The terms of spin 1 of h¹⁸ with a reversed quadrupole force: a test of Hund's first rule by pair counting

18 electrons occupy the 22 states of one l = 5 shell, without spin–orbit coupling. With n_λ the number of pairs of orbital angular momentum λ,
H = 100 n₀ − 84 n₁ − 49 n₂ − 72 n₃ − 14 n₄ − 6 n₅ + 49 n₆ + 41 n₇ + 59 n₈ − 18 n₉ − 39 n₁₀,
scaled and rounded from Coulomb repulsion on a sphere's surface, with the monopole part dropped and the quadrupole part reversed. Bound E, the lowest of the 95 terms of spin 1, and compare it with the term that Hund's rules pick.

Bounds are rounded outwards (lower ones down, upper ones up), the certificate's collected terms down, and the distance to Hund's term down. Gaps and percentages come from the printed numbers.

Hund's term ⁵T occurs once and contains the determinant with m = 5, …, −5 up and m = 5, 4, 3, 2, 1, 0, −1 down. That has n₀ = 7/11, n₁ = 63/11, n₂ = 35/11, n₃ = 147/11, n₄ = 63/11, n₅ = 280/13, n₆ = 91/11, n₇ ≈ 30.33, n₈ = 119/11, n₉ ≈ 40.04 and n₁₀ = 147/11, so, from the unrounded numbers, E(⁵T) ≈ −699.52. Likewise m = 5, 4, 3, 2, 1, 0, −1, −2, −3, −4 up and m = 5, 4, 3, 2, 1, 0, −1, −2 down is a ³W state with n₀ = 7/11, n₁ = 63/11, n₂ = 35/11, n₃ = 147/11, n₄ = 63/11, n₅ = 21, n₆ = 91/11, n₇ ≈ 29.34, n₈ ≈ 11.08, n₉ ≈ 39.57 and n₁₀ ≈ 15.10, so, from the unrounded numbers, E ≤ −780.6.

Minimizing ⟨H⟩ over mean n_λ ≥ 0, under conditions that every state obeys, bounds E from below. Of the 153 pairs, spin 1 makes Y = n₁ + n₃ + n₅ + n₇ + n₉ = S(S + 1)/2 + 3·18·16/8 = 109 triplets. So E ≥ −11312.0, at n₁ = 109 and n₂ = 44. The squares of the charge and spin multipoles of rank k ≤ 10 can't be negative: G_k = 18 + 2 Σ R_k n_λ ≥ 0 and G′_k = 54 + 2 (Σ_(λ odd) − 3 Σ_(λ even)) R_k n_λ ≥ 0, with the 6j symbol R_k = 11(−1)^λ{5 5 λ; 5 5 k}. The four holes form pairs too. In a channel of w = 2λ + 1 (singlet) or 3(2λ + 1) (triplet) states, reordering the operators counts h_λ = n_λ + w(1 − 2·18/22) ≥ 0 of them, so n₀ ≥ 7/11, n₁ ≥ 63/11, n₂ ≥ 35/11, n₃ ≥ 147/11, n₄ ≥ 63/11, n₅ ≥ 21, n₆ ≥ 91/11, n₇ ≥ 315/11, n₈ ≥ 119/11, n₉ ≥ 399/11 and n₁₀ ≥ 147/11. With v particles unpaired (the seniority), the quasi-spin Casimir gives n₀ = (18 − v)(6 − v)/44. The levels divide into 5 with v = 2 and 90 with v = 4, so n₀ ≤ 16/11.

Each step imposes the violated condition that raises the bound most. Only the closest runners-up are named, and bounds come from the unrounded minima.
1. Imposing n₇ ≥ 315/11 gives E ≥ −7732.5, at n₁ = 884/11, n₂ = 44 and n₇ = 315/11. In its place, G′₁₀ (which was −280) would give −8100.3, G₁ (which was −272) would give −8185.5 and n₉ ≥ 399/11 would give −8918.0.
2. Imposing n₉ ≥ 399/11 gives E ≥ −5338.5, at n₁ = 485/11, n₂ = 44, n₇ = 315/11 and n₉ = 399/11. In its place, G₁ (which was −220) would give −5765.8, n₅ ≥ 21 would give −6094.5 and G′₁₀ (which was −232) would give −6337.6.
3. Imposing n₅ ≥ 21 gives E ≥ −3700.5, at n₁ = 254/11, n₂ = 44, n₅ = 21, n₇ = 315/11 and n₉ = 399/11. In its place, n₈ ≥ 119/11 would give −4170.1.
4. G′₂ = 54 − (1170 n₀ − 351 n₁ + 831 n₂ − 176 n₃ + 180 n₄ + 55 n₅ − 447 n₆ + 198 n₇ − 522 n₈ + 45 n₉ + 675 n₁₀)/195 is −135 there. Imposing G′₂ ≥ 0 gives E ≥ −2281.9, at n₁ = 254/11, n₂ ≈ 3.47, n₄ ≈ 40.53, n₅ = 21, n₇ = 315/11 and n₉ = 399/11. In its place, n₈ ≥ 119/11 would give −2532.1.
5. G₁ = 18 − (30 n₀ + 29 n₁ + 27 n₂ + 24 n₃ + 20 n₄ + 15 n₅ + 9 n₆ + 2 n₇ − 6 n₈ − 15 n₉ − 25 n₁₀)/15 is −75.5 there. Imposing G₁ ≥ 0 gives E ≥ −1897.2, at n₁ = 254/11, n₄ ≈ 15.14, n₅ = 21, n₇ = 315/11, n₈ ≈ 10.05, n₉ = 399/11 and n₁₀ ≈ 18.81. In its place, n₈ ≥ 119/11 would give −1900.5.
6. G₁₀ = 18 + (352716 n₀ − 293930 n₁ + 203490 n₂ − 116280 n₃ + 54264 n₄ − 20349 n₅ + 5985 n₆ − 1330 n₇ + 210 n₈ − 21 n₉ + n₁₀)/176358 is −18.5 there. Imposing G₁₀ ≥ 0 gives E ≥ −1440.3, at n₁ ≈ 5.10, n₃ ≈ 17.99, n₄ ≈ 16.22, n₅ = 21, n₇ = 315/11, n₈ ≈ 12.23, n₉ = 399/11 and n₁₀ ≈ 15.55. In its place, n₃ ≥ 147/11 would give −1557.8.
7. Imposing n₀ ≥ 7/11 gives E ≥ −1332.6, at n₀ = 7/11, n₁ ≈ 6.02, n₃ ≈ 17.07, n₄ ≈ 15.08, n₅ = 21, n₇ = 315/11, n₈ ≈ 12.83, n₉ = 399/11 and n₁₀ ≈ 15.45. In its place, n₆ ≥ 91/11 would give −1395.5.
8. Imposing n₆ ≥ 91/11 gives E ≥ −1287.9, at n₀ = 7/11, n₁ ≈ 5.20, n₃ ≈ 17.89, n₄ ≈ 11.53, n₅ = 21, n₆ = 91/11, n₇ = 315/11, n₈ ≈ 6.67, n₉ = 399/11 and n₁₀ ≈ 16.90. In its place, G₇ (which was −12) would give −1290.4.
9. Imposing n₈ ≥ 119/11 gives E ≥ −1236.2, at n₀ = 7/11, n₁ ≈ 9.56, n₂ ≈ 6.35, n₃ ≈ 13.53, n₄ ≈ 1.95, n₅ = 21, n₆ = 91/11, n₇ = 315/11, n₈ = 119/11, n₉ = 399/11 and n₁₀ ≈ 15.97. In its place, G′₃ (which was −22) would give −1258.0.
10. Imposing n₄ ≥ 63/11 gives E ≥ −1083.4, at n₀ = 7/11, n₁ ≈ 7.22, n₂ ≈ 3.31, n₃ ≈ 15.87, n₄ = 63/11, n₅ = 21, n₆ = 91/11, n₇ = 315/11, n₈ = 119/11, n₉ = 399/11 and n₁₀ ≈ 15.24. In its place, G′₇ (which was −7.5) would give −1181.8.
11. G′₁ = 54 + (90 n₀ − 29 n₁ + 81 n₂ − 24 n₃ + 60 n₄ − 15 n₅ + 27 n₆ − 2 n₇ − 18 n₈ + 15 n₉ − 75 n₁₀)/15 is −3.6 there. Imposing G′₁ ≥ 0 gives E ≥ −1070.2, at n₀ = 7/11, n₁ ≈ 7.79, n₂ ≈ 3.57, n₃ ≈ 14.88, n₄ = 63/11, n₅ = 21, n₆ = 91/11, n₇ = 315/11, n₈ = 119/11, n₉ ≈ 36.69 and n₁₀ ≈ 14.98.
Now all 32 hold. For a certificate, subtract the conditions with rounded multipliers, collect terms, and give all 153 pairs the lowest coefficient:
H ≥ H − 80.9984 h₇ − 51.3828 h₅ − 15.7097 G₁ − 5.50159 G₁₀ − 145.288 h₀ − 98.5024 h₆ − 103.967 h₈ − 37.4545 h₄ − 3.66464 G′₁ − 9.48596 (Y − 109)
≥ 6099.3998 − 46.8597 n₀ − 46.8596 n₁ − 46.8596 n₂ − 46.8596 n₃ − 46.8596 n₄ − 46.8597 n₅ − 46.8597 n₆ − 46.8597 n₇ − 46.8599 n₈ − 46.8597 n₉ − 46.8597 n₁₀
≥ 6099.3998 − 153·46.8599 ≥ −1070.2.

The best S = 1 vector in 119 determinants, with n_λ ≈ 0.65, 6.53, 3.87, 15.32, 6.03, 21.23, 8.28, 28.65, 10.82, 37.28, 14.35, gives E ≤ −998.9. Its excess of 71.3 over −1070.2 comes from the certificate's terms (multiplier times value in the unrounded state), led by 3.66464·8.21 for G′₁ (42%), 5.50159·2.27 for G₁₀ (18%), 51.3828·0.232 for h₅ (17%), 37.4545·0.304 for h₄ (16%) and 145.288·0.0166 for h₀ (3%). The linear program (9 ms) leaves a gap of 24% of 299.3, that vector's distance to ⁵T. For O cubic in the fermion operators, O†O + OO† ≥ 0 has no three-body part. These T1 and T2 conditions (0.2 s) raise the bound to −1051.2 (gap 17%).
So −351.7 ≤ E − E(⁵T) ≤ −299.3, with the lower bound from the run with T1 and T2, whose own certificate isn't printed. The trial state proves that ⁵T isn't the ground term.

Lower and upper bounds on the lowest term of each spin, measured from ⁵T:
S | how many | linear program | + T1, T2 | at most
2 | 24 | −319.5 | −281.7 | −254.9
1 | 95 | −370.7 | −351.7 | −299.3
0 | 76 | −375.0 | −362.3 | −338.4
These bounds leave S = 1 or 0 open for the ground state.